Order of two Bloch levels at Γ in a tetragonal lattice with space group P4̄n2

A particle in the infinite continuum has H = −∇² + V, with

V = −0.3 C₁ + 0.6 C₂ − 0.4 C₃
C₁ = cos x cos z + cos y cos z
C₂ = sin x sin y sin z
C₃ = cos 2x cos y sin z − cos x cos 2y sin z

The coordinates are the phases bᵢ·r of the cell's reciprocal basis, so ∇² = ∂x² + ∂y² + 0.75∂z², with energies in units of ħ²b₁²/2m. Reciprocal vectors G = (h, j, l) have integer entries, and |G|² = h² + j² + 0.75l².

At Bloch vector k = (0, 0, 0), sector A is odd under (x, y, z) → (−x + π, y + π, z + π) and (−y + π, −x + π, −z + π). Sector B is odd under (−x + π, y + π, z + π) and (−y, x, −z). Bound their lowest levels, E_A and E_B, and Δ = E_B − E_A.

Bounds are rounded outwards (lower ones down, upper ones up). Percentages and bounds on Δ come from the printed numbers.

Term by term V ≥ −(0.3×2 + 0.6×1 + 0.4×2) = −2, and subdividing the cell proves V ≥ v = −0.801.

Sector A has symmetrized waves of kinetic energy 0.75, 1, 2.75, …, of which ten are needed.

function | kinetic energy t | mean square
f₁ = cos z | 0.75 | 1/2
f₂ = cos x + cos y | 1 | 1
f₃ = cos x cos y cos z | 2.75 | 1/8
f₄ = cos x cos 2z + cos y cos 2z | 4 | 1/2
f₅ = cos 2x cos z + cos 2y cos z | 4.75 | 1/2
f₆ = cos 2x sin z − cos 2y sin z | 4.75 | 1/2
f₇ = sin x sin y sin 2z | 5 | 1/8
f₈ = sin 2x sin y sin z + sin x sin 2y sin z | 5.75 | 1/4
f₉ = cos 2x cos y sin 2z − cos x cos 2y sin 2z | 8 | 1/4
f₁₀ = cos 3x cos y sin z − cos x cos 3y sin z | 10.75 | 1/4

C₁f₁ = (1/2) f₂ + (1/2) f₄
C₂f₁ = (1/2) f₇
C₃f₁ = (1/2) f₉
Vf₁ = −0.15 f₂ − 0.15 f₄ + 0.3 f₇ − 0.2 f₉
C₁f₂ = f₁ + 2 f₃ + (1/2) f₅
C₂f₂ = (1/2) f₈
C₃f₂ = (1/2) f₆ + (1/2) f₁₀
Vf₂ = −0.3 f₁ − 0.6 f₃ − 0.15 f₅ − 0.2 f₆ + 0.3 f₈ − 0.2 f₁₀

So f₁ has energy θ = 0.75, and squared couplings (after normalization) w₂ = 0.15²×2 = 0.045, w₄ = 0.15² = 0.0225, w₇ = 0.3²/4 = 0.0225 and w₉ = 0.2²/2 = 0.02. Orthogonal to f₁ and f₂, H ≥ t + v ≥ 2.75 − 0.801 = 1.949. So E = 0.602 is a lower bound if the Schur complement of H − E on f₁ and f₂ is nonnegative. Each other function lowers that by at most the product of its couplings over t + v − E, which leaves 1/2 × [[a, b], [b, c]], with
a = 0.148 − 0.0225/2.597 − 0.0225/3.597 − 0.02/6.597 ≥ 0.13
c = 0.796 − 0.09/1.347 − 0.0625/3.347 − 0.045/4.347 − 0.02/9.347 ≥ 0.698
b = −0.3
As a > 0 and ac ≥ b², E_A ≥ 0.602. From above, f₁ + u f₂ has energy (0.75 − 0.6 u + 2 u²)/(1 + 2 u²), and u = 0.4 gives E_A ≤ 0.629.

Sector B starts at t = 0.75, 1, 2, …, of which eleven are needed.

function | t | mean square
g₁ = sin z | 0.75 | 1/2
g₂ = sin x sin y | 2 | 1/4
g₃ = cos x sin 2z + cos y sin 2z | 4 | 1/2
g₄ = cos 2x sin z + cos 2y sin z | 4.75 | 1/2
g₅ = cos 2x cos y − cos x cos 2y | 5 | 1/2
g₆ = sin x sin y cos 2z | 5 | 1/8
g₇ = sin 2x sin y cos z + sin x sin 2y cos z | 5.75 | 1/4
g₈ = sin 2x sin y sin z − sin x sin 2y sin z | 5.75 | 1/4
g₉ = cos 2x cos y cos 2z − cos x cos 2y cos 2z | 8 | 1/4
g₁₀ = cos 2x cos 2y sin z | 8.75 | 1/8
g₁₁ = sin 3x sin 2y sin z − sin 2x sin 3y sin z | 13.75 | 1/4

C₁g₁ = (1/2) g₃
C₂g₁ = (1/2) g₂ − (1/2) g₆
C₃g₁ = (1/2) g₅ − (1/2) g₉
Vg₁ = 0.3 g₂ − 0.15 g₃ − 0.2 g₅ − 0.3 g₆ + 0.2 g₉
C₁g₂ = (1/2) g₇
C₂g₂ = (1/4) g₁ − (1/4) g₄ + (1/4) g₁₀
C₃g₂ = (1/4) g₈ + (1/4) g₁₁
Vg₂ = 0.15 g₁ − 0.15 g₄ − 0.15 g₇ − 0.1 g₈ + 0.15 g₁₀ − 0.1 g₁₁

Here θ = 0.75, and w₂ = 0.3²/2 = 0.045, w₃ = 0.15² = 0.0225, w₅ = 0.2² = 0.04, w₆ = 0.3²/4 = 0.0225 and w₉ = 0.2²/2 = 0.02. Keeping g₁ and g₂, with E = 0.198 below 1 − 0.801:
a = 0.552 − 0.0225/3.001 − 0.0625/4.001 − 0.02/7.001 ≥ 0.526
c = 0.901 − 0.0225/3.751 − 0.01625/4.751 − 0.005625/7.751 − 0.005/12.751 ≥ 0.8904
b = 0.15
As a > 0 and ac ≥ b², E_B ≥ 0.198. From above, g₁ + u g₂ has energy (0.75 + 0.3 u + u²)/(1 + 0.5 u²), and u = −0.23 gives E_B ≤ 0.715.

So far −0.431 ≤ Δ ≤ 0.113, which leaves the order open. Now let P project on a sector's n functions of least kinetic energy, listed above or not. Ritz's upper bound ignores the rest. Schur's lower bound keeps the couplings to them, but lowers V to −0.801 among them. Aronszajn's lowers W = V + 0.801 ≥ 0 to WP(PWP)⁻¹PW, and also bounds the second level, which Temple's inequality needs.

sector | n | Ritz (upper) | Schur | Aronszajn | Temple | (upper − best lower)/splitting | time
A | 1 | 0.75 | 0.12 | 0.17 | −1.13 | 708% | 5 ms
A | 3 | 0.624 | 0.605 | 0.606 | 0.480 | 22% | 5 ms
A | 7 | 0.6160 | 0.6078 | 0.6079 | 0.5342 | 9.9% | 5 ms
A | 16 | 0.60923 | 0.60893 | 0.60893 | 0.60344 | 0.37% | 6 ms
A | 36 | 0.6089566 | 0.6089531 | 0.6089531 | 0.6088382 | 0.0043% | 9 ms
A | 80 | 0.60895337 | 0.60895332 | 0.60895332 | 0.60895130 | 6.1×10⁻⁵% | 19 ms
B | 1 | 0.75 | 0.19 | 0.19 | no bound | 683% | 4 ms
B | 3 | 0.715 | 0.685 | 0.686 | 0.289 | 35% | 5 ms
B | 8 | 0.709 | 0.687 | 0.688 | 0.397 | 26% | 5 ms
B | 18 | 0.691007 | 0.690917 | 0.690918 | 0.687258 | 0.11% | 6 ms
B | 40 | 0.6909305 | 0.6909225 | 0.6909225 | 0.6904565 | 0.0098% | 9 ms
B | 89 | 0.69092289 | 0.69092287 | 0.69092287 | 0.69092157 | 2.4×10⁻⁵% | 23 ms

Hence 0.08196950 ≤ Δ ≤ 0.08196957, and A is lower. Among all the levels at this k (uncertified), E_A is band 2 and E_B is band 3.

First-order perturbation theory gives Δ = 0, missing the splitting. Second order gives 0.75 − 0.045/0.25 − 0.0225/3.25 − 0.0225/4.25 − 0.02/7.25 ≈ 0.5550 for A, which is provably too low, by about 66% of |Δ|. For B it gives 0.75 − 0.045/1.25 − 0.0225/3.25 − 0.0625/4.25 − 0.02/7.25 ≈ 0.6896, which is provably too low, by about 1.6% of |Δ|.

Against E_A ≈ 0.60895, at n = 7 the Ritz value, 0.61596, is 0.00701 too high and the Schur bound, 0.60780, is 0.00115 too low. The omitted part of the state has mean kinetic energy 5.8 and mean potential −0.10 (uncertified), where the bound assumes −0.801. Giving every omitted function the least of their kinetic energies, 5, makes the Schur bound 0.60528, which multiplies its error by 3.2. Using the floor −2 instead makes the Schur bound 0.60457, which multiplies its error by 3.8.